20 strictly correlated electrons in a Gaussian cloud

In continuous three-dimensional space, 20 electrons have a density ρ ∝ exp(−r²). Pairs at distance d repel with w = exp(−d/2)/d. V is the least mean repulsion of any plan, a joint distribution of the 20 positions with density ρ.

Bounds on V are rounded outwards (lower ones down, upper ones up), and percentages come from the printed numbers unless stated otherwise.

A first bound uses only ∫r²ρ = 20·1.5 = 30. As Σ_{i<j} d² = 20Σ|r_i|² − |Σr_i|², the mean d² of the 190 pairs is at most (2/19)·30 ≈ 3.16, and since w is falling and convex in d², V is at least 190 times w at that d²: V ≥ 43.9.

Upper bounds. The mean number N(r) within r is 1, 2, … at r = 0.419, 0.541, 0.632, 0.709, 0.779, 0.844, 0.906, 0.967, 1.03, 1.09, 1.15, 1.21, 1.28, 1.35, 1.43, 1.52, 1.63, 1.77, 1.98. Cut ρ into 2000 thin shells of equal weight, deal them into 100 equally likely configurations, optimize each one's angles and rotate it at random. Placing electrons at N(r) = t, 1 + t, 2 + t, … for 0 < t < 1 gives V ≤ 66.569, the zigzag t, 2 − t, 2 + t, 4 − t, 4 + t, … gives 66.495, and annealing the deal gives 66.451 (34 s).

Lower bounds. Suppose w ≥ g = u(r) + u(r′) + Σ_{l≤L} K_l(r, r′) P_l(cos θ) at all radii and mutual angles θ, where each kernel K_l is positive semidefinite. Summed over all pairs and self-pairs, its term is a sum of squared multipole moments, which average at least those of ρ (zero for l > 0). So V ≥ 19∫ρu + ½∬ρρK₀ − ½Σ∫ρK_l(r, r). A semidefinite program finds g in 20 radial splines, and interval arithmetic checks it everywhere, lowering it slightly where needed. Gaps to the best plan are relative to its repulsion:
L | unknowns | V ≥ | gap | time | g at r = r′ = 1.1
0 | 210 | 34.832 | 48% | 5 s | 0.151
1 | 420 | 57.298 | 14% | 7 s | 0.294 + 0.226 cos θ
2 | 630 | 62.957 | 5.3% | 9 s | 0.348 + 0.314 cos θ + 0.118 P₂
3 | 840 | 65.598 | 1.3% | 10 s | 0.388 + 0.393 cos θ + 0.209 P₂ + 0.083 P₃
4 | 1050 | 66.229 | 0.33% | 11 s | 0.407 + 0.431 cos θ + 0.261 P₂ + 0.124 P₃ + 0.038 P₄
6 | 1470 | 66.337 | 0.17% | 14 s | 0.417 + 0.452 cos θ + 0.290 P₂ + 0.150 P₃ + 0.061 P₄ + 0.015 P₅
8 | 1890 | 66.339 | 0.17% | 22 s | 0.417 + 0.452 cos θ + 0.290 P₂ + 0.150 P₃ + 0.060 P₄ + 0.015 P₅
Terms of g under 0.0005 in size are left out.

So 66.339 ≤ V ≤ 66.451. What follows is uncertified. In the best plan, multipole fluctuations account for 3% of the unrounded gap (l = 1), 5% (l = 2), 5% (l = 3), 7% (l = 4) and 7% (l = 5). The rest is any other l, w − g on the plan's pairs, and discretization.

The bound's derivative approximates the Kantorovich potential v = δV/δρ; a trap −v would balance the repulsion. The last three columns are averages over the best plan, for an electron at r and for the count within r:
r | N(r) | ρ | v − v(2.4) | outward force | distance to nearest neighbour | count's variance
0.24 | 0.20 | 3.4 | 9.51 | 2.7 | 0.74 | 0.2
0.35 | 0.60 | 3.2 | 9.15 | 3.9 | 0.74 | 0.2
0.61 | 2.74 | 2.5 | 7.90 | 5.6 | 0.77 | 0.7
0.76 | 4.72 | 2.0 | 7.02 | 6.1 | 0.81 | 0.4
0.9 | 6.90 | 1.6 | 6.15 | 6.2 | 0.83 | 1.6
1 | 8.55 | 1.3 | 5.53 | 6.2 | 0.83 | 0.9
1.2 | 11.79 | 0.85 | 4.33 | 5.7 | 0.93 | 0.9
1.3 | 13.27 | 0.66 | 3.78 | 5.3 | 0.96 | 0.7
1.5 | 15.75 | 0.38 | 2.79 | 4.6 | 1.0 | 0.4
1.7 | 17.54 | 0.20 | 1.96 | 3.8 | 1.1 | 0.9
2.1 | 19.36 | 0.044 | 0.684 | 2.6 | 1.4 | 0.2
2.4 | 19.82 | 0.011 | 0 | 2.0 | 1.6 | 0.1

How closely the rounded series for g follow w at r = r′ = 1.1 (rounded and not yet lowered, they can slightly exceed it):
θ | w | L = 1 | L = 2 | L = 4 | L = 8
15° | 3.017 | 0.512 | 0.757 | 1.184 | 1.284
30° | 1.321 | 0.490 | 0.694 | 0.985 | 1.036
45° | 0.780 | 0.454 | 0.600 | 0.740 | 0.753
60° | 0.524 | 0.407 | 0.490 | 0.525 | 0.525
75° | 0.382 | 0.352 | 0.382 | 0.377 | 0.380
90° | 0.295 | 0.294 | 0.289 | 0.291 | 0.295
105° | 0.239 | 0.236 | 0.220 | 0.239 | 0.239
120° | 0.202 | 0.181 | 0.176 | 0.202 | 0.202
150° | 0.163 | 0.098 | 0.150 | 0.157 | 0.163
180° | 0.151 | 0.068 | 0.152 | 0.151 | 0.150

Each program's dual is a relaxed pair distribution. In any plan 20 + 2⟨Σ_{i<j} P_l(cos θ)⟩ is a mean square, but these distributions need to keep it nonnegative only for l ≤ L:
l | L = 1 | L = 2 | L = 4 | L = 8 | plan
1 | 0.2 | 0.04 | 0.2 | 0.2 | 0.2
2 | −165 | 1.5 | 0.3 | 0.3 | 0.4
3 | 47 | −164 | 2.7 | 1.2 | 1.4
4 | 153 | 150 | 8 | 9 | 10
5 | −14 | 11 | −40 | 1.8 | 3
6 | −83 | 121 | 110 | 34 | 46